Raising a lower bound one operator at a time: 5 electrons in 6 orbitals of the radical B[CH]C with its C3–H9 bond stretched to 2.35 Å, in a state of higher spin

The radical C₂H₆B (SMILES B[CH]C, with its heavy atoms numbered from the left), with its C3–H9 bond stretched from 1.09 to 2.35 Å. Bond lengths in Å: B–C2 1.51; C3–H8 1.09. We keep 5 electrons in 6 atom-centred combinations of ROHF/6-31G* orbitals of the doublet, and freeze the other 18. They are 1 = sp(C3→H8), 2 = s(H8), 3 = sp(C3→H9), 4 = s(H9), 5 = p(B), 6 = p(C2).

Let a_p and b_p remove an up and a down electron from orbital p, and E_pq = a_p†a_q + b_p†b_q. Then H = Σ h_pq E_pq + ½ Σ (pq|rs) (E_pq E_rs − δ_qr E_ps) is defined by these rounded integrals, with h_pq = h_qp and (pq|rs) = (qp|rs) = (rs|pq). Any others are set to zero. That can drop small repulsion integrals, apart from their mean field, which we add to h. With that and the rounding, this H is only a model of the active space. Energies are in millihartree.
h11 = −1988, h22 = −1612, h33 = −1810, h44 = −1296, h55 = −821, h66 = −1310, h12 = −423, h13 = −67, h14 = 2, h16 = −87, h23 = 22, h24 = −7, h25 = 2, h26 = 2, h34 = −39, h35 = 1, h36 = 5, h45 = 4, h46 = −2, h56 = −116
(11|11) = 813, (11|22) = 499, (11|33) = 583, (11|44) = 226, (11|55) = 181, (11|66) = 300, (22|22) = 818, (22|33) = 356, (22|44) = 181, (22|55) = 150, (22|66) = 232, (33|33) = 607, (33|44) = 270, (33|55) = 190, (33|66) = 294, (44|44) = 611, (44|55) = 156, (44|66) = 168, (55|55) = 491, (55|66) = 294, (66|66) = 586
(12|12) = 14, (13|13) = 58, (16|16) = 2, (23|23) = 6, (34|34) = 7, (36|36) = 2, (56|56) = 5
(11|12) = 8, (11|13) = 5, (11|15) = −2, (11|16) = −11, (11|24) = −3, (11|34) = −28, (11|36) = −3, (22|12) = 25, (22|13) = −3, (22|14) = 2, (22|16) = −4, (22|23) = −28, (22|24) = −8, (22|34) = −9, (22|36) = −4, (33|12) = −12, (33|13) = 20, (33|14) = −2, (33|16) = −5, (33|23) = 12, (33|34) = −17, (33|36) = 3, (44|13) = 15, (44|14) = −2, (44|23) = 8, (44|24) = 2, (44|34) = −11, (44|36) = 2, (55|12) = −2, (55|13) = −3, (55|23) = 3, (55|35) = 2, (55|45) = 2, (55|56) = −5, (66|12) = −3, (66|13) = −14, (66|14) = 2, (66|23) = 3, (66|26) = 3, (66|34) = −8, (66|56) = −9
(12|23) = −4, (13|14) = −6, (13|16) = −3, (13|34) = 3

Here we take a higher spin than the mean field has, and keep the same orbitals and geometry.

E₀ is the lowest energy of this finite-basis H for N↑ = 4 up and N↓ = 1 down electrons. Write u_p = a_p†a_p and d_p = b_p†b_p for the occupations. ⟨H⟩ is linear in the moments, the expectation values of normal-ordered products, which make up the reduced density matrices (RDMs). As H is real, we can take the state to be real, so that a product and its adjoint have the same moment. Minimizing ⟨H⟩ over all values of the moments that meet a chosen set of necessary conditions is a semidefinite program, and gives a lower bound (the variational 2-RDM method, or bootstrap).

The N-representability conditions that we impose are:
- Sum rules: ⟨(N↑ − 4)X⟩ = ⟨(N↓ − 1)X⟩ = 0, where X is 1, a_p†a_q or b_p†b_q.
- Box bounds: a product of occupations has a moment between 0 and 1, and any other moment is within ±0.5.
- ⟨A†A⟩ ≥ 0 for each single operator A that is a product of one or two creators or annihilators.
- The square O†O has ⟨O†O⟩ ≥ 0 for every real combination O of the operators in a chosen basis, so that their moment matrix ⟨A†B⟩ is positive semidefinite. It has a block for each way of changing N↑ and N↓: a†a (with b†b and 1), a†b, b†a, aa, ba, bb, a†a†, a†b†, b†b†, a, b, a† and b†. Complete blocks give the P (pair), Q (hole pair) and G (particle–hole) conditions.

This H is small enough to diagonalize, so we do that first. To make a trial state, we take the main kets of the exact lowest state, and optimize and round their amplitudes. This trial state, which we don't normalize, gives an upper bound. In its kets, pq creates the singlet pair a_p†b_q† + a_q†b_p†, pp creates a_p†b_p†, and a lone p creates a_p†.
ψ = 100|12 3 4 6⟩ + 91|11 3 4 6⟩ + 76|22 3 4 6⟩ + 52|12 3 4 5⟩ + 48|11 3 4 5⟩ + 37|22 3 4 5⟩ − 16|66 1 3 4⟩ − 16|66 2 3 4⟩ − 14|11 2 4 6⟩ − 13|11 2 3 4⟩ + 10|16 3 4 5⟩ + 10|22 1 3 4⟩ + 9|22 1 4 6⟩ + 7|26 3 4 5⟩ − 6|11 2 4 5⟩ − 5|36 1 2 4⟩ + 4|22 1 4 5⟩ + 4|66 1 2 4⟩ − 3|11 2 3 6⟩ + 3|13 2 4 5⟩ + 3|15 3 4 6⟩ + 3|22 1 3 6⟩ − 3|33 2 4 6⟩ − 3|56 2 3 4⟩ + |44 2 3 6⟩ + |56 1 2 4⟩
Its energy is U ≈ −5717.565, and its correlation energy, counted from the determinant of its most occupied natural orbitals, is 15.3. The orbitals hold 1.08, 0.92, 0.99, 1.00, 0.21 and 0.81 electrons, each rounded separately. By the gap we mean U minus the lower bound, and by a gain or loss a rise or fall of the lower bound. We also solve with complete blocks beforehand, and use that bound and E₀ to judge our progress and decide when to stop.

We start from 66 operators, and add 34 by a quick search that, after each solve, takes the candidate with the highest estimated gain per operator. That gives this basis:
Complete blocks: aa, ba, bb, a†
Block a†a: a3†a1, a3†a4, a4†a1, a4†a2, a4†a3, a4†a6
Block a†b: a1†b1, a1†b2, a1†b3, a1†b6, a2†b2, a2†b4, a2†b6, a3†b1, a3†b2, a3†b3, a4†b1, a4†b3, a5†b2, a6†b2
Block a†a†: a1†a2†, a2†a3†
Block a†b†: a1†b2†, a1†b4†, a2†b2†, a3†b4†, a4†b4†, a5†b2†
The bound is then −5730.02.

At each step we look for single operators or small groups that would rule out the current minimizer, and shortlist them, mainly by cheap estimates that use ψ. We try each candidate by solving again, and keep the one that raises the bound most per operator. Those that we show or work through are picked afterwards: the winner, and a sample that favours large gains and violations. Choices are made before rounding, and ties or very near ties are broken arbitrarily. Gains, losses and computed bounds follow from the rounded gaps, so a very small gain or loss shows as zero. Moments, matrix entries, weights and other diagnostics are each rounded from unrounded values, so they can disagree in the last digits, or show as zero when small. Numbers are computed in floating point unless they are called proved. Proved bounds are rounded outwards, and the windows between them come from the printed numbers, as do percentages. By the minimizer we mean the optimal moments, taken near their analytic centre if they aren't unique.

In tables, O combines the new operators, and perhaps some already in the basis, so that its square has a negative average at the minimizer.

Steps 1 and 2, showing only what we keep:
step | gap | add | O | ⟨O†O⟩ | in ψ | gain
1 | 12.45 | a3†b6 | a3†b6 + 0.4 a6†b2 + 0.3 a1†b2 | −0.032 | 0.020 | 2.17
2 | 10.28 | u5 | a4†a3 + 0.7 a3†a4 + 0.5 u5 | −0.062 | 0.056 | 0.63

The dual solution is a certificate: it writes ⟨H⟩ as the bound plus nonnegative terms, such as weighted squares. A term's slack is its value in ψ, so the slacks add up to the gap and show where the bound, or ψ, falls short. In a tight certificate, an operator's square can therefore have a large weight only if the operator nearly annihilates ψ. A certificate's split into squares isn't unique, so squares that we quote in different places can come from different splits. If a square averages to −v at the minimizer, forcing it up to zero should raise the bound by about kv²/2, where k is its stiffness. A new operator often gains more than that, since it allows other squares too. One extra solve gives the stiffness of every square: 1/k = gᵀ(∇²Φ)⁻¹g, where g is the gradient of that average with respect to the independent moments, and Φ = −μ Σ log det is the interior-point solver's barrier, summed over the blocks and scalar inequalities, at the central path's point with μ = gap/200.

Step 3. The gap is 9.65. We try 31 candidates, and show 10.
Terms with most slack, taking at most one from each block: the square of b1a1 − 0.8 b6a6 + 0.51 b6a5 − 0.39 b2a2 + … with weight 78 has 1.2; the square of a5a2 + 0.72 a6a1 − 0.64 a5a1 − 0.52 a6a2 + … with weight 17 has 1.2; the square of a5†a6† with weight 165 has 1.1.
(a) The minimizer has ⟨u2a4†a6⟩ = −0.21 (0.00 in ψ; coefficient 0 in ⟨H⟩), ⟨u2⟩ = 0.47, ⟨u6⟩ = 0.78 and ⟨u4u6⟩ = 0.77. For O = a4†a6 + 0.4 u2,
⟨O†O⟩ = [⟨u6⟩ − ⟨u4u6⟩] + 0.16⟨u2⟩ + 0.8⟨u2a4†a6⟩ = 0.010 + 0.075 − 0.168 = −0.083, against 0.076 in ψ.
Adding u2 would give the enlarged matrix the lowest eigenvalue −0.15, whose eigenvector's square has stiffness 23, which suggests a gain of 0.26. It gains 0.47.
(b) The minimizer has ⟨a1†a4†a6a2⟩ = −0.28 (0.00 in ψ; coefficient 0 in ⟨H⟩), ⟨u1⟩ = 0.55 and ⟨u1u2⟩ = 0.02. For O = a4†a6 + 0.4 a2†a1,
⟨O†O⟩ = [⟨u6⟩ − ⟨u4u6⟩] + 0.16[⟨u1⟩ − ⟨u1u2⟩] + 0.8⟨a1†a4†a6a2⟩ = 0.010 + 0.085 − 0.224 = −0.129, against 0.086 in ψ.
Adding a2†a1 would give eigenvalue −0.17 and stiffness 16, so we expect 0.23. It gains 0.69.
(c) The minimizer has ⟨a2†a3†a5a4⟩ = 0.18 (0.00 in ψ; coefficient 0 in ⟨H⟩), ⟨u3⟩ = 0.98, ⟨u4⟩ = 0.99, ⟨u5⟩ = 0.23, ⟨u2u3⟩ = 0.45 and ⟨u4u5⟩ = 0.22. For O = a2†a3† − a4†a5†,
⟨O†O⟩ = [1 − ⟨u2⟩ − ⟨u3⟩ + ⟨u2u3⟩] + [1 − ⟨u4⟩ − ⟨u5⟩ + ⟨u4u5⟩] − 2⟨a2†a3†a5a4⟩ = 0.00 + 0.00 − 0.36 = −0.36, against less than 0.001 in ψ.
Adding a4†a5† would give eigenvalue −0.18 and stiffness 10, so we expect 0.16. It gains 0.08.
Gains from other candidates: u1, a2†a1 and u3 → 0.94; a3†a6 → 0.35; a6†a3 → 0.15; a1†b5 → 0.54; a6†b5 → 0.45; a2†a4† → 0.43; a4†a6† → 0.08.
We keep a2†a1, which moves an electron from sp(C3→H8) to s(H8). To see why a3†a1 and a2†a1 go together, note that a3†a1|11 2 4 6⟩ = −a2†a1|11 3 4 6⟩. These kets have amplitudes −14 and 91 in ψ, so they cancel in a3†a1 − 0.15 a2†a1. Its square averages to 0.0020 in ψ, against 0.0086 for a3†a1 alone. The new certificate has a2†a1 in the square of a4†a3 + 0.73 a3†a1 − 0.56 a4†a1 − 0.16 a2†a1 + …, with weight 21, and its cross terms with a2†a1 supply −3.7 of the coefficient −6 of ⟨u1a2†a4⟩ in ⟨H⟩.

Step 4. The gap is 8.96. We try 29 candidates, and show 13.
(a) The minimizer has ⟨a2†b6†b2a6⟩ = −0.031 (−0.010 in ψ; coefficient 0 in ⟨H⟩) and ⟨b2†b6⟩ = 0.098 (0.086 in ψ; coefficient 4 in ⟨H⟩, counting every term with this moment). For A = a6†b6, B = a1†b1, C = a2†b2 and D = a6†b2,
⟨A†A⟩ = ⟨d6⟩ − ⟨u6d6⟩ = 0.016
⟨A†B⟩ = −⟨a1†b6†b1a6⟩ = −0.016, ⟨B†B⟩ = ⟨d1⟩ − ⟨u1d1⟩ = 0.282
⟨A†C⟩ = −⟨a2†b6†b2a6⟩ = 0.031, ⟨B†C⟩ = −⟨a1†b2†b1a2⟩ = −0.277, ⟨C†C⟩ = ⟨d2⟩ − ⟨u2d2⟩ = 0.284
⟨A†D⟩ = ⟨b2†b6⟩ − ⟨u6b2†b6⟩ = 0.040, ⟨B†D⟩ = −⟨a1†b2†b1a6⟩ = −0.041, ⟨C†D⟩ = −⟨d2a2†a6⟩ = 0.025, ⟨D†D⟩ = ⟨d2⟩ − ⟨u6d2⟩ = 0.074
So O = A − 0.6B − 0.6C − 0.5D has ⟨O†O⟩ = −0.029, against 0.0037 in ψ.
Adding a6†b6 would give eigenvalue −0.019 and stiffness 640, so we expect 0.12. It gains 0.65.
(b) The minimizer has ⟨a2†a6†a4a3⟩ = −0.29 (0.00 in ψ; coefficient 0 in ⟨H⟩), ⟨u2⟩ = 0.47, ⟨u3⟩ = 0.98, ⟨u2u4⟩ = 0.47 and ⟨u3u6⟩ = 0.77. For O = a4†a2 − 0.7 a6†a3,
⟨O†O⟩ = [⟨u2⟩ − ⟨u2u4⟩] + 0.49[⟨u3⟩ − ⟨u3u6⟩] + 1.4⟨a2†a6†a4a3⟩ = 0.00 + 0.10 − 0.41 = −0.31, against 0.10 in ψ.
Adding a6†a3 would give eigenvalue −0.31 and stiffness 0.91, so we expect 0.04. It gains 0.02. The new minimizer satisfies this square mainly by moving ⟨a2†a6†a4a3⟩ from −0.29 to 0.00.
Gains from other candidates: a1†a3 and a2†a3 → 0.10; u2 → 0.08; a3†a2 → 0.07; a6†a2 → 0.06; a6†a4 → 0.02; a1†b5 → 0.54; a2†b5 → 0.43; a6†b1 → 0.44; a6†b5 → 0.45; a2†a6† → 0.44; a4†b1† → 0.18.
We keep a6†b6, which flips the spin in p(C2). The new certificate has a6†b6 in the square of a6†b6 − 0.62 a6†b2 + 0.27 a3†b6 − 0.13 a1†b1 + …, with weight 109.

Step 5. The gap is 8.31. We try 29 candidates, and show 9.
(a) The minimizer has ⟨a2†a6†a4a3⟩ = −0.18 (0.00 in ψ; coefficient 0 in ⟨H⟩), ⟨u2⟩ = 0.47, ⟨u3⟩ = 0.98, ⟨u2u4⟩ = 0.47 and ⟨u3u6⟩ = 0.77. For O = a4†a2 − 0.6 a6†a3,
⟨O†O⟩ = [⟨u2⟩ − ⟨u2u4⟩] + 0.36[⟨u3⟩ − ⟨u3u6⟩] + 1.2⟨a2†a6†a4a3⟩ = 0.000 + 0.076 − 0.216 = −0.140, against 0.076 in ψ.
Adding a6†a3 would give eigenvalue −0.16 and stiffness 1.0, so we expect 0.01. It gains 0.01. The new minimizer satisfies this square mainly by moving ⟨a2†a6†a4a3⟩ from −0.18 to 0.00.
(b) The minimizer has ⟨u2a3†a6⟩ = 0.07 (−0.01 in ψ; coefficient −8 in ⟨H⟩). For A = a2†a3† and B = a2†a6†,
⟨A†A⟩ = 1 − ⟨u2⟩ − ⟨u3⟩ + ⟨u2u3⟩ = 0
⟨A†B⟩ = −⟨a3†a6⟩ + ⟨u2a3†a6⟩ = 0.074, ⟨B†B⟩ = 1 − ⟨u2⟩ − ⟨u6⟩ + ⟨u2u6⟩ = 0.17
So O = A − 0.4B has ⟨O†O⟩ = −0.032, against 0.018 in ψ.
Adding a2†a6† would give eigenvalue −0.029 and stiffness 340, so we expect 0.14. It gains 0.50.
(c) The minimizer has ⟨u1a2†a3⟩ = −0.052 (−0.062 in ψ; coefficient 0 in ⟨H⟩), ⟨a2†a3⟩ = −0.068 (−0.062 in ψ; coefficient 44 in ⟨H⟩), ⟨u1⟩ = 0.551, ⟨u2⟩ = 0.469, ⟨u3⟩ = 0.984, ⟨u1u2⟩ = 0.020 and ⟨u1u3⟩ = 0.535. For O = a1†a2† − a1†a3†,
⟨O†O⟩ = [1 − ⟨u1⟩ − ⟨u2⟩ + ⟨u1u2⟩] + [1 − ⟨u1⟩ − ⟨u3⟩ + ⟨u1u3⟩] − 2[⟨u1a2†a3⟩ − ⟨a2†a3⟩] = 0.000 + 0.000 − 0.032 = −0.032, against 0.0022 in ψ.
Adding a1†a3† would give eigenvalue −0.016 and stiffness 650, so we expect 0.08. It gains 0.19.
Gains from other candidates: u2 → 0.09; a3†a6 → 0.03; a5†a3 and a6†a3 → 0.02; a6†a2 → 0.06; a6†b5 → 0.41; a6†b2† → 0.50.
We keep a2†a6†, which puts a pair into s(H8) and p(C2). Note that a1†a2†|26 3 4 5⟩ = a2†a6†|12 3 4 5⟩. These kets have amplitudes 7 and 52 in ψ, so they cancel in a1†a2† − 0.13 a2†a6†. Its square averages to 0.000052 in ψ, against 0.0022 for a1†a2† alone. The new certificate has a2†a6† in the square of a1†a2† + 0.61 a2†a3† − 0.11 a2†a6†, with weight 64, and its cross terms with a2†a6† supply 8.9 of the coefficient 10 of ⟨a3†a6⟩ in ⟨H⟩.

Step 6. The gap is 7.81. We try 31 candidates, and show 7.
Slack in each block or other part of the certificate, leaving out any that rounds to zero: single operators 1.2, a†a 0.4, a†b 0.7, aa 2.1, ba 2.5, a†a† 0.2, a†b† 0.2, a† 0.5.
(a) The minimizer has ⟨a2†a3†a6a4⟩ = −0.12 (0.00 in ψ; coefficient 0 in ⟨H⟩), ⟨u2⟩ = 0.47, ⟨u4⟩ = 1.00, ⟨u2u6⟩ = 0.42 and ⟨u3u4⟩ = 0.98. For O = a3†a4 − 0.9 a6†a2,
⟨O†O⟩ = [⟨u4⟩ − ⟨u3u4⟩] + 0.81[⟨u2⟩ − ⟨u2u6⟩] + 1.8⟨a2†a3†a6a4⟩ = 0.020 + 0.041 − 0.216 = −0.155, against 0.086 in ψ.
Adding a6†a2 would give eigenvalue −0.14 and stiffness 2.8, so we expect 0.03. It gains 0.04. The new minimizer satisfies this square mainly by moving ⟨a2†a3†a6a4⟩ from −0.12 to −0.02.
(b) The minimizer has ⟨a1†a6⟩ = 0.086 (0.064 in ψ; coefficient −174 in ⟨H⟩) and ⟨d2a5†a6⟩ = 0.159 (0.181 in ψ; coefficient 0 in ⟨H⟩). For A = a6†b2†, B = a1†b2†, C = a2†b2† and D = a5†b2†,
⟨A†A⟩ = 1 − ⟨u6⟩ − ⟨d2⟩ + ⟨u6d2⟩ = 0.147
⟨A†B⟩ = −⟨a1†a6⟩ + ⟨d2a1†a6⟩ = −0.0538, ⟨B†B⟩ = 1 − ⟨u1⟩ − ⟨d2⟩ + ⟨u1d2⟩ = 0.294
⟨A†C⟩ = −⟨a2†a6⟩ + ⟨d2a2†a6⟩ = 0.020, ⟨B†C⟩ = −⟨a1†a2⟩ + ⟨d2a1†a2⟩ = −0.267, ⟨C†C⟩ = 1 − ⟨u2⟩ − ⟨d2⟩ + ⟨u2d2⟩ = 0.245
⟨A†D⟩ = −⟨a5†a6⟩ + ⟨d2a5†a6⟩ = −0.241, ⟨B†D⟩ = −⟨a1†a5⟩ + ⟨d2a1†a5⟩ = −0.004, ⟨C†D⟩ = −⟨a2†a5⟩ + ⟨d2a2†a5⟩ = 0.037, ⟨D†D⟩ = 1 − ⟨u5⟩ − ⟨d2⟩ + ⟨u5d2⟩ = 0.405
So O = A + 0.7B + 0.5C + 0.5D has ⟨O†O⟩ = −0.014, against 0.0045 in ψ.
Adding a6†b2† would give eigenvalue −0.0093 and stiffness 1300, so we expect 0.06. It gains 0.54.
Gains from other candidates: u1 → 0.14; a3†a6 → 0.01; a6†b1 → 0.34; a1†a5† → 0.13; a2†a5† → 0.45.
We keep a6†b2†, which puts a pair into s(H8) and p(C2). The operator a6†b2† + 0.5 a5†b2† puts an electron into the bonding combination of p(C2) and p(B), φ6 + 0.5φ5 (where φ_p is orbital p), which already holds 0.99 up electrons. So its square averages to only 0.0061 in ψ, against 0.12 for a6†b2† alone. The new certificate has a6†b2† in the square of a6†b2† + 0.51 a5†b2† + 0.47 a1†b2† + 0.31 a2†b2† + …, with weight 111, and its cross terms with a6†b2† supply −113 of the coefficient −232 of ⟨a5†a6⟩ in ⟨H⟩.

Step 7. The gap is 7.27. We try 30 candidates, and show 13.
(a) The minimizer has ⟨u1b2†b5⟩ = 0.037 (0.007 in ψ; coefficient 0 in ⟨H⟩), ⟨a1†b2†b5a2⟩ = 0.037 (0.007 in ψ; coefficient 0 in ⟨H⟩), ⟨d2⟩ = 0.443, ⟨d5⟩ = 0.005, ⟨u1d2⟩ = 0.288, ⟨u1d5⟩ = 0.005, ⟨u2d2⟩ = 0.158, ⟨b2†b5⟩ = 0.041 and ⟨d2a1†a2⟩ = 0.207. For O = a1†b5 + 0.7 a1†b2 + 0.6 a2†b2,
⟨O†O⟩ = [⟨d5⟩ − ⟨u1d5⟩] + 0.49[⟨d2⟩ − ⟨u1d2⟩] + 0.36[⟨d2⟩ − ⟨u2d2⟩] + 1.4[⟨b2†b5⟩ − ⟨u1b2†b5⟩] − 1.2⟨a1†b2†b5a2⟩ − 0.84⟨d2a1†a2⟩ = 0.000 + 0.076 + 0.103 + 0.006 − 0.044 − 0.174 = −0.033, against 0.0019 in ψ.
Adding a1†b5 would give eigenvalue −0.023 and stiffness 690, so we expect 0.18. It gains 0.48.
(b) The minimizer has ⟨u2a5†a6⟩ = 0.14 (0.18 in ψ; coefficient 0 in ⟨H⟩) and ⟨u2a3†a6⟩ = 0.022 (−0.007 in ψ; coefficient −8 in ⟨H⟩). For A = a2†a3†, B = a2†a6† and C = a2†a5†,
⟨A†A⟩ = 1 − ⟨u2⟩ − ⟨u3⟩ + ⟨u2u3⟩ = 0.00
⟨A†B⟩ = −⟨a3†a6⟩ + ⟨u2a3†a6⟩ = 0.016, ⟨B†B⟩ = 1 − ⟨u2⟩ − ⟨u6⟩ + ⟨u2u6⟩ = 0.17
⟨A†C⟩ = −⟨a3†a5⟩ + ⟨u2a3†a5⟩ = 0.026, ⟨B†C⟩ = −⟨a5†a6⟩ + ⟨u2a5†a6⟩ = −0.260, ⟨C†C⟩ = 1 − ⟨u2⟩ − ⟨u5⟩ + ⟨u2u5⟩ = 0.35
So O = A − B − 0.7C has ⟨O†O⟩ = −0.091, against 0.013 in ψ.
Adding a2†a5† would give eigenvalue −0.036 and stiffness 330, so we expect 0.21. It gains 0.46.
Gains from other candidates: u1 → 0.11; a3†a5 → 0.01; a3†a6 → 0.00; a6†a1 → 0.01; a6†a2 → 0.04; a6†b5 → 0.46; a1†a3† → 0.26; a1†a6† → 0.31; a2†b4† and a3†b1† → 0.13; a6†b1† → 0.16; a6†b3† → 0.24.
We keep a1†b5, which moves an electron from p(B) to sp(C3→H8) and flips its spin. Note that a1†b5|56 2 3 4⟩ = −a1†b1|12 3 4 6⟩. These kets have amplitudes −3 and 100 in ψ, so they cancel in a1†b5 − 0.03 a1†b1. Its square averages to 0.000050 in ψ, against 0.00020 for a1†b5 alone. The new certificate has a1†b5 in the square of a1†b5 + 0.11 a2†b6 − 0.08 a1†b6 − 0.04 a1†b1 + …, with weight 340, and its cross terms with a1†b5 supply −53 of the coefficient −232 of ⟨b5†b6⟩ in ⟨H⟩.

Step 8. The gap is 6.79. We try 30 candidates, and show 12.
Terms with most slack: the square of a5a2 − 0.61 a5a1 + 0.55 a6a1 − 0.35 a6a2 + … with weight 24 has 1.2; the square of a5†a6† with weight 155 has 1.0; the square of b1a1 − 0.64 b1a2 − 0.49 b2a2 + 0.42 b6a5 + … with weight 118 has 0.6.
(a) The minimizer has ⟨a1†b2†b4a2⟩ = 0.024 (0.002 in ψ; coefficient 0 in ⟨H⟩) and ⟨u1b1†b4⟩ = 0.015 (0.000 in ψ; coefficient 0 in ⟨H⟩). For A = a1†b4, B = a2†b2 and C = a1†b1,
⟨A†A⟩ = ⟨d4⟩ − ⟨u1d4⟩ = 0
⟨A†B⟩ = −⟨a1†b2†b4a2⟩ = −0.0236, ⟨B†B⟩ = ⟨d2⟩ − ⟨u2d2⟩ = 0.288
⟨A†C⟩ = ⟨b1†b4⟩ − ⟨u1b1†b4⟩ = 0.015, ⟨B†C⟩ = −⟨a1†b2†b1a2⟩ = −0.280, ⟨C†C⟩ = ⟨d1⟩ − ⟨u1d1⟩ = 0.281
So O = A + 0.5B + 0.4C has ⟨O†O⟩ = −0.0066, against 0.0032 in ψ.
Adding a1†b4 would give eigenvalue −0.0079 and stiffness 2700, so we expect 0.08. It gains 0.46.
(b) The minimizer has ⟨u2a3†a6⟩ = 0.022 (−0.007 in ψ; coefficient −8 in ⟨H⟩) and ⟨u2a5†a6⟩ = 0.14 (0.18 in ψ; coefficient 0 in ⟨H⟩). For A = a2†a3†, B = a2†a6† and C = a2†a5†,
⟨A†A⟩ = 1 − ⟨u2⟩ − ⟨u3⟩ + ⟨u2u3⟩ = 0.00
⟨A†B⟩ = −⟨a3†a6⟩ + ⟨u2a3†a6⟩ = 0.016, ⟨B†B⟩ = 1 − ⟨u2⟩ − ⟨u6⟩ + ⟨u2u6⟩ = 0.17
⟨A†C⟩ = −⟨a3†a5⟩ + ⟨u2a3†a5⟩ = 0.026, ⟨B†C⟩ = −⟨a5†a6⟩ + ⟨u2a5†a6⟩ = −0.260, ⟨C†C⟩ = 1 − ⟨u2⟩ − ⟨u5⟩ + ⟨u2u5⟩ = 0.36
So O = A − B − 0.7C has ⟨O†O⟩ = −0.086, against 0.013 in ψ.
Adding a2†a5† would give eigenvalue −0.036 and stiffness 340, so we expect 0.22. It gains 0.49.
(c) The minimizer has ⟨a1†a3†a6a4⟩ = −0.20 (0.00 in ψ; coefficient 0 in ⟨H⟩), ⟨u1⟩ = 0.55, ⟨u6⟩ = 0.78, ⟨u1u4⟩ = 0.55 and ⟨u3u6⟩ = 0.77. For O = a3†a6 + a4†a1,
⟨O†O⟩ = [⟨u6⟩ − ⟨u3u6⟩] + [⟨u1⟩ − ⟨u1u4⟩] + 2⟨a1†a3†a6a4⟩ = 0.01 + 0.00 − 0.40 = −0.39, against 0.008 in ψ.
Adding a3†a6 would give eigenvalue −0.26 and stiffness 0.73, so we expect 0.02. It gains 0.01. The new minimizer satisfies this square mainly by moving ⟨a1†a3†a6a4⟩ from −0.20 to 0.00.
Gains from other candidates: a3†a5 → 0.02; a6†a2 → 0.05; a3†b4 → 0.28; a1†a3† and a4†a6† → 0.33; a4†a6† → 0.01; a2†b4† and a3†b1† → 0.17; a4†b1† → 0.13; a4†b1† and a4†b2† → 0.25; a6†b1† → 0.12.
We keep a2†a5†, which puts a pair into s(H8) and p(B). The operator a2†a5† + 2 a2†a6† puts an electron into the bonding combination of p(B) and p(C2), φ5 + 2φ6, which already holds 0.99 up electrons. So its square averages to only 0.0015 in ψ, against 0.42 for a2†a5† alone. The new certificate has a2†a5† in the square of a2†a6† + 0.68 a2†a5† + 0.52 a1†a2† − 0.12 a2†a3†, with weight 28, and its cross terms with a2†a5† supply −38 of the coefficient −232 of ⟨a5†a6⟩ in ⟨H⟩.

Step 9. The gap is 6.30. We try 30 candidates, and show 12.
(a) The minimizer has ⟨a1†a3†a6a4⟩ = −0.09 (0.00 in ψ; coefficient 0 in ⟨H⟩), ⟨u1⟩ = 0.55, ⟨u6⟩ = 0.78, ⟨u1u4⟩ = 0.55 and ⟨u3u6⟩ = 0.78. For O = a3†a6 + a4†a1,
⟨O†O⟩ = [⟨u6⟩ − ⟨u3u6⟩] + [⟨u1⟩ − ⟨u1u4⟩] + 2⟨a1†a3†a6a4⟩ = 0.000 + 0.000 − 0.180 = −0.180, against 0.008 in ψ.
Adding a3†a6 would give eigenvalue −0.11 and stiffness 0.78, so we expect less than 0.01. It gains 0.12. The new minimizer satisfies this square mainly by moving ⟨a1†a3†a6a4⟩ from −0.086 to 0.003.
(b) The minimizer has ⟨u6a2†a5⟩ = 0.016 (−0.03 in ψ; coefficient 0 in ⟨H⟩), ⟨u5⟩ = 0.220 (0.206 in ψ), ⟨u2⟩ = 0.47, ⟨u6⟩ = 0.782, ⟨u2u6⟩ = 0.41, ⟨u5u6⟩ = 0.002 and ⟨a2†a5⟩ = −0.065. For O = a5†a6† − 0.4 a2†a6†,
⟨O†O⟩ = [1 − ⟨u5⟩ − ⟨u6⟩ + ⟨u5u6⟩] + 0.16[1 − ⟨u2⟩ − ⟨u6⟩ + ⟨u2u6⟩] − 0.8[⟨u6a2†a5⟩ − ⟨a2†a5⟩] = 0.000 + 0.025 − 0.065 = −0.040, against 0.0035 in ψ.
Adding a5†a6† would give eigenvalue −0.049 and stiffness 130, so we expect 0.16. It gains 1.89.
(c) The minimizer has ⟨a1†b4†b1a3⟩ = 0.035 (0.000 in ψ; coefficient −12 in ⟨H⟩), ⟨a2†b4†b2a3⟩ = 0.024 (0.000 in ψ; coefficient 0 in ⟨H⟩), ⟨d1⟩ = 0.52, ⟨d2⟩ = 0.45, ⟨d4⟩ = 0.004, ⟨u1d1⟩ = 0.24, ⟨u2d2⟩ = 0.16, ⟨u3d4⟩ = 0.004 and ⟨a1†b2†b1a2⟩ = 0.280. For O = a3†b4 + 0.7 a1†b1 + 0.7 a2†b2,
⟨O†O⟩ = [⟨d4⟩ − ⟨u3d4⟩] + 0.49[⟨d1⟩ − ⟨u1d1⟩] + 0.49[⟨d2⟩ − ⟨u2d2⟩] − 1.4⟨a1†b4†b1a3⟩ − 1.4⟨a2†b4†b2a3⟩ − 0.98⟨a1†b2†b1a2⟩ = 0.000 + 0.137 + 0.142 − 0.049 − 0.034 − 0.274 = −0.078, against 0.0012 in ψ.
Adding a3†b4 would give eigenvalue −0.051 and stiffness 130, so we expect 0.17. It gains 0.30.
Gains from other candidates: u1 → 0.16; a3†a6, a5†a3 and a6†a3 → 0.14; a1†b4 → 0.49; a6†b3 → 0.28; a3†a4† → 0.00; a3†a5† → 0.20; a2†b4†, a3†b1† and a3†b2† → 0.34; a2†b4† and a3†b2† → 0.28; a4†b1† → 0.14.
We keep a5†a6†, which puts a pair into p(B) and p(C2). Note that a5†a6†|11 2 3 4⟩ = a2†a5†|11 3 4 6⟩. These kets have amplitudes −13 and 91 in ψ, so they cancel in a5†a6† + 0.14 a2†a5†. Its square averages to 0.00054 in ψ, against 0.0066 for a5†a6† alone. The new certificate has a5†a6† in the square of a5†a6† + 0.1 a2†a5† − 0.05 a2†a6† + …, with weight 255.

Step 10. The gap is 4.41. We try 26 candidates, and show 8.
Slack by part: single operators 0.15, a†a 0.40, a†b 0.51, aa 0.94, ba 1.69, a†a† 0.32, a†b† 0.34, a† 0.06.
(a) The minimizer has ⟨a2†a4†a6a3⟩ = 0.08 (0.00 in ψ; coefficient 0 in ⟨H⟩), ⟨u2⟩ = 0.47, ⟨u6⟩ = 0.78, ⟨u2u3⟩ = 0.45 and ⟨u4u6⟩ = 0.78. For O = a4†a6 − 0.9 a3†a2,
⟨O†O⟩ = [⟨u6⟩ − ⟨u4u6⟩] + 0.81[⟨u2⟩ − ⟨u2u3⟩] − 1.8⟨a2†a4†a6a3⟩ = 0.000 + 0.016 − 0.144 = −0.128, against 0.007 in ψ.
Adding a3†a2 would give eigenvalue −0.085 and stiffness 6.3, so we expect 0.02. It gains 0.18.
(b) The minimizer has ⟨a1†b2†b4a2⟩ = 0.023 (0.002 in ψ; coefficient 0 in ⟨H⟩) and ⟨u1b1†b4⟩ = 0.015 (0.000 in ψ; coefficient 0 in ⟨H⟩). For A = a1†b4, B = a2†b2 and C = a1†b1,
⟨A†A⟩ = ⟨d4⟩ − ⟨u1d4⟩ = 0
⟨A†B⟩ = −⟨a1†b2†b4a2⟩ = −0.0227, ⟨B†B⟩ = ⟨d2⟩ − ⟨u2d2⟩ = 0.289
⟨A†C⟩ = ⟨b1†b4⟩ − ⟨u1b1†b4⟩ = 0.014, ⟨B†C⟩ = −⟨a1†b2†b1a2⟩ = −0.281, ⟨C†C⟩ = ⟨d1⟩ − ⟨u1d1⟩ = 0.279
So O = A + 0.5B + 0.4C has ⟨O†O⟩ = −0.0070, against 0.0032 in ψ.
Adding a1†b4 would give eigenvalue −0.0073 and stiffness 3600, so we expect 0.10. It gains 0.48.
Gains from other candidates: the constant → 0.13; a6†a2 → 0.08; b1†b6 → 0.12; a1†a6† → 0.24; a3†a6† → 0.11; a6†b3† → 0.16.
We keep a1†b4, which moves an electron from s(H9) to sp(C3→H8) and flips its spin.

Step 11. The gap is 3.93. We try 29 candidates, and show 9.
Terms with most slack: the square of a5a2 − 0.49 a5a1 − 0.48 a6a2 + 0.37 a6a1 + … with weight 33 has 0.5; the square of b1a1 − 0.69 b2a1 + 0.34 b6a5 + 0.33 b3a1 + … with weight 176 has 0.44; the square of a4†a3 + 0.88 a3†a1 + 0.25 a3†a4 + 0.19 a4†a1 + … with weight 30 has 0.26.
(a) The minimizer has ⟨a1†a3†a6a2⟩ = −0.04 (0.00 in ψ; coefficient 0 in ⟨H⟩) and ⟨a1†a3†a5a2⟩ = −0.032 (0.000 in ψ; coefficient 0 in ⟨H⟩). For A = a1†a3†, B = a2†a6† and C = a2†a5†,
⟨A†A⟩ = 1 − ⟨u1⟩ − ⟨u3⟩ + ⟨u1u3⟩ = 0
⟨A†B⟩ = ⟨a1†a3†a6a2⟩ = −0.038, ⟨B†B⟩ = 1 − ⟨u2⟩ − ⟨u6⟩ + ⟨u2u6⟩ = 0.14
⟨A†C⟩ = ⟨a1†a3†a5a2⟩ = −0.03, ⟨B†C⟩ = −⟨a5†a6⟩ + ⟨u2a5†a6⟩ = −0.24, ⟨C†C⟩ = 1 − ⟨u2⟩ − ⟨u5⟩ + ⟨u2u5⟩ = 0.39
So O = A + 0.8B + 0.5C has ⟨O†O⟩ = −0.10, against 0.003 in ψ.
Adding a1†a3† would give eigenvalue −0.053 and stiffness 61, so we expect 0.09. It gains 0.36.
(b) The minimizer has ⟨a1†b5†b1a2⟩ = 0.018 (0.007 in ψ; coefficient 0 in ⟨H⟩) and ⟨u2b2†b5⟩ = 0.011 (0.005 in ψ; coefficient 0 in ⟨H⟩). For A = a2†b5, B = a1†b1 and C = a2†b2,
⟨A†A⟩ = ⟨d5⟩ − ⟨u2d5⟩ = 0
⟨A†B⟩ = −⟨a1†b5†b1a2⟩ = −0.0180, ⟨B†B⟩ = ⟨d1⟩ − ⟨u1d1⟩ = 0.278
⟨A†C⟩ = ⟨b2†b5⟩ − ⟨u2b2†b5⟩ = 0.0149, ⟨B†C⟩ = −⟨a1†b2†b1a2⟩ = −0.282, ⟨C†C⟩ = ⟨d2⟩ − ⟨u2d2⟩ = 0.291
So O = A + 0.4B + 0.36C has ⟨O†O⟩ = −0.0027, against 0.00036 in ψ.
Adding a2†b5 would give eigenvalue −0.0040 and stiffness 6800, so we expect 0.05. It gains 0.24.
Gains from other candidates: a3†a6 → 0.01; a5†a6 → 0.05; a6†a2 → 0.05; a1†a6† → 0.22; a3†a4† → 0.01; a3†a5† → 0.22; a3†b2† → 0.14.
We keep a1†a3†, which puts a pair into sp(C3→H8) and sp(C3→H9).

Step 12. The gap is 3.57. We try 33 candidates, and show 10.
The off-diagonal moments that lower the minimizer's energy most, relative to ψ, are ⟨b1†b6⟩ = 0.100 (0.094 in ψ; coefficient −174 in ⟨H⟩), ⟨b1†b3⟩ = 0.013 (0.005 in ψ; coefficient −134 in ⟨H⟩) and ⟨u6a1†a3⟩ = 0.081 (0.048 in ψ; coefficient −28 in ⟨H⟩).
add | lowest eigenvector of the enlarged matrix | eigenvalue −v | eigenvector's square in ψ | k | kv²/2 | gain
a3†a2 | 0.7 a3†a2 − 0.6 a4†a6 + 0.3 a3†a4 + 0.2 a4†a2 + … | −0.10 | 0.005 | 7.5 | 0.04 | 0.10
a3†a6 | 0.7 a3†a6 − 0.5 a4†a2 − 0.4 a4†a1 + 0.2 a3†a4 + … | −0.30 | 0.004 | 0.39 | 0.02 | 0.04
a4†b2 | 0.7 a4†b2 + 0.5 a6†b2 + 0.3 a3†b1 − 0.3 a4†b1 + … | −0.021 | 0.0004 | 69 | 0.02 | 0.23
a6†b1 | 0.6 a6†b1 − 0.6 a4†b1 + 0.4 a5†b2 + 0.2 a6†b2 + … | −0.015 | 0.0010 | 99 | 0.01 | 0.22
a6†b5 | 0.7 a6†b5 − 0.4 a6†b2 − 0.4 a2†b2 − 0.3 a1†b2 + … | −0.015 | 0.0002 | 130 | 0.01 | 0.13
a3†a4† | 0.7 a3†a4† − 0.6 a2†a6† − 0.3 a2†a5† + 0.2 a1†a2† + … | −0.23 | <0.001 | 0.58 | 0.02 | 0.03
a3†a5† | 0.8 a3†a5† + 0.6 a2†a6† + 0.2 a2†a5† − 0.2 a5†a6† + … | −0.029 | 0.0012 | 110 | 0.05 | 0.11
a3†b2† | 0.6 a6†b2† + 0.5 a3†b2† − 0.5 a2†b2† + 0.3 a5†b2† + … | −0.0024 | 0.0010 | 7500 | 0.02 | 0.06
a4†b1†, a6†b1† | 0.7 a4†b1† + 0.4 a6†b1† + 0.3 a4†b4† − 0.3 a5†b2† + … | −0.016 | 0.0026 | 120 | 0.02 | 0.15
a6†b1† | 0.7 a6†b2† + 0.6 a5†b2† − 0.4 a6†b1† + 0.1 a1†b2† + … | −0.0033 | 0.0024 | 12000 | 0.07 | 0.09
We keep a4†b2, which moves an electron from s(H8) to s(H9) and flips its spin. The new certificate has a4†b2 in the square of a4†b2 − 0.68 a2†b4 + 0.23 a1†b6 + 0.12 a1†b4 + …, with weight 124.

Steps 13 to 22, showing only what we keep:
step | gap | add | O | ⟨O†O⟩ | in ψ | gain
13 | 3.34 | a2†b5 | a2†b5 + 0.4 a1†b1 + 0.34 a2†b2 | −0.0021 | 0.00059 | 0.20
14 | 3.14 | a2†b1 | a2†b1 − 0.9 a3†b2 − 0.8 a2†b2 | −0.0023 | 0.00041 | 0.13
15 | 3.01 | a4†a5† | a2†a3† − a4†a5† | −0.18 | <0.001 | 0.12
16 | 2.892 | a3†a5† | a3†a5† + 0.3 a2†a6† | −0.019 | 0.0016 | 0.145
17 | 2.747 | a1†a5† | a3†a5† + 0.6 a1†a5† + 0.4 a2†a5† | −0.028 | 0.0034 | 0.453
18 | 2.294 | a1†a6† | a4†a5† − 0.9 a1†a6† − 0.4 a1†a5† | −0.053 | 0.0021 | 0.096
19 | 2.198 | a1†a4† | a1†a4† + 0.6 a1†a6† | −0.070 | 0.031 | 0.092
20 | 2.106 | a3†a6† | a3†a6† + a4†a5† | −0.073 | 0.0032 | 0.090
21 | 2.016 | a4†a6† | a3†a6† + a4†a6† | −0.11 | 0.001 | 0.143
22 | 1.873 | a3†a4† | a3†a4† − 0.7 a1†a6† − 0.7 a2†a6† | −0.54 | 0.002 | 0.064

With 22 operators added, the bound is −5719.374 and the gap is 1.809. We stop here to keep the program small.

To judge what completing one block would gain, we can add up kv²/2 over the negative eigenvectors that it would have at the last minimizer:
block | lowest eigenvalue | Σ kv²/2 | gain
a†a | −0.016 | 0.060 | 1.159
a†b | −0.010 | 0.039 | 0.277
b†a | 0 | 0 | 0.000
a†a† | −0.016 | <0.001 | 0.012
a†b† | −0.0086 | 0.033 | 0.189
b†b† | 0.0019 | 0 | 0.000
Completing every block, which gives all of P, Q and G, would leave a gap of 0.634. Adding the T1 and T2 conditions as well, ⟨O†O + OO†⟩ ≥ 0 for every cubic O, would leave 0.630.

The sum-of-squares certificate for the conditions that we chose, rounded to rational numbers and verified in exact arithmetic, proves E₀ ≥ −5719.374. These are some of its main squares:
weight | operator | slack
582 | b2a2 − 0.5 b1a2 − 0.33 b2a1 − 0.15 b4a4 + … | 0.02
492 | a1†b2 + 0.44 a2†b2 − 0.24 a1†b1 − 0.17 a2†b6 + … | 0.03
394 | a2†b1 − 0.84 a2†b2 − 0.17 a1†b6 − 0.16 a2†b6 + … | 0.01
364 | b1a1 − 0.62 b1a2 − 0.25 b2a1 − 0.22 b6a2 + … | 0.08
167 | a2†b2† + 0.94 a1†b2† + 0.12 a6†b2† − 0.06 a4†b4† + … | 0.08
138 | a1†a6† + 0.44 a1†a5† − 0.06 a3†a6† + … | 0.15
The operator b2a2 − 0.9 b1a2 takes an electron from the antibonding combination of s(H8) and sp(C3→H8), φ2 − 0.9φ1, which holds only 0.008 down electrons. So its square averages to only 0.0060 in ψ, against 0.17 for b2a2 alone.

With the trial state, we have proved −5719.374 ≤ E₀ ≤ −5717.564, a window of 1.810, or 12% of ψ's correlation energy. Our earlier diagonalization gave E₀ ≈ −5718.195, so the lower bound is off by 1.179 and the upper by 0.631.